Spectral gap of a quantum graph with eleven vertices and 18 wires

The wires are AE, CG, IJ, IK of length 1; AD, BE, CH, DF, EH, HI of length 2; AB, BF, CD, FH of length 3; AC, BJ, EG, GJ of length 4. The Hamiltonian is −d²/dx², with ψ continuous and outgoing slopes that add up to zero at each vertex, so λ₁ = 0. Bound the gap λ₂. Then enclose the next levels.

Bounds are rounded outwards (lower ones down, upper ones up). Percentages and ratios come from the printed bounds.

Cutting IK disconnects the graph, so rearrangement compares it only with an interval of the same length 44 (Nicaise): λ₂ ≥ π²/1936 ≥ 0.00509.

From above, take ψ linear on each wire, with A = −5, B = −2, C = −1, D = −7, E = −3, F = −5, G = 3, H = 1, I = 11, J = 12, K = 12.

wire | ℓ | ∫ψ′² | ∫ψ | ∫ψ²
AB | 3 | 3 | −21/2 | 39
AC | 4 | 4 | −12 | 124/3
AD | 2 | 2 | −12 | 218/3
AE | 1 | 4 | −4 | 49/3
BE | 2 | 1/2 | −5 | 38/3
BF | 3 | 3 | −21/2 | 39
BJ | 4 | 49 | 20 | 496/3
CD | 3 | 12 | −12 | 57
CG | 1 | 16 | 1 | 7/3
CH | 2 | 2 | 0 | 2/3
DF | 2 | 2 | −12 | 218/3
EG | 4 | 9 | 0 | 12
EH | 2 | 8 | −2 | 14/3
FH | 3 | 12 | −6 | 21
GJ | 4 | 81/4 | 30 | 252
HI | 2 | 50 | 12 | 266/3
IJ | 1 | 1 | 23/2 | 397/3
IK | 1 | 1 | 23/2 | 397/3
all | 44 | 795/4 | 0 | 1162

Its mean is zero, so λ₂ ≤ (795/4)/1162 = 795/4648 ≤ 0.1711.

On all such functions, ∫ψ′² − 0.15∫ψ² has the diagonal (1.583, 0.8167, 1.583, 0.9833, 1.8, 0.7667, 1.05, 1.383, 2.3, 1.05, 0.95) and the off-diagonals −1.025 for ℓ = 1, −0.55 for ℓ = 2, −0.4083 for ℓ = 3 and −0.35 for ℓ = 4. Of its pivots 1.58, 0.711, 1.49, 0.563, −0.595, 2.27, 0.684, 1.81, 2.13, 0.579, 0.124, one is negative, so these functions' gap exceeds 0.15. The rest of a general ψ vanishes at the vertices, adds its energy without a cross term, and costs at least π²/16. By Cauchy–Schwarz, 1/λ₂ ≤ 1/0.15 + 16/π², so λ₂ ≥ 0.1206. Dividing the wires into equal elements, the same two arguments give:

length | nodes | lower | upper | width/upper | time
1 | 37 | 0.1517 | 0.1542 | 1.6% | 3 ms
1/2 | 81 | 0.15212 | 0.15272 | 0.39% | 7 ms
1/4 | 169 | 0.15220 | 0.15235 | 0.098% | 20 ms
1/8 | 345 | 0.152220 | 0.152258 | 0.025% | 80 ms

On a wire of length ℓ, a solution of energy k² is fixed by its end values, which allows an exact count. The number of levels below k² is Σ⌊kℓ/π⌋ plus the number of negative Gaussian pivots of the vertex matrix with diagonal Σ cot kℓ and off-diagonals −1/sin kℓ.

Here every kℓ is below π, so only the pivots count.

k | pivots, A to K | count
0.39016 | 3.88, 1.56, 3.57, 1.17, −3.94, 3.65, 1.29, 4.20, 5.39, 1.12, 5.8×10⁻⁵ | 1
0.39017 | 3.88, 1.56, 3.57, 1.17, −3.94, 3.65, 1.29, 4.20, 5.39, 1.12, −0.00015 | 2

The count alone gives 0.1522248 ≤ λ₂ ≤ 0.1522327, and its lower bound is 30 times the first one.

The same count encloses the next levels, here beside Friedlander's lower bound (nπ/88)² and the levels ((n − 1)π/44)² of an interval, which are no bound in general.

n | Friedlander | interval | lower | upper
3 | 0.0114 | 0.0204 | 0.1999 | 0.2000
4 | 0.0203 | 0.0459 | 0.2667 | 0.2668
5 | 0.0318 | 0.0816 | 0.3708 | 0.3709
6 | 0.0458 | 0.127 | 0.3791 | 0.3792
7 | 0.0624 | 0.184 | 0.5338 | 0.5340
8 | 0.0815 | 0.250 | 0.5958 | 0.5959
9 | 0.103 | 0.326 | 0.7210 | 0.7211
10 | 0.127 | 0.413 | 0.7706 | 0.7707
11 | 0.154 | 0.510 | 1.006 | 1.007
12 | 0.183 | 0.617 | 1.291 | 1.292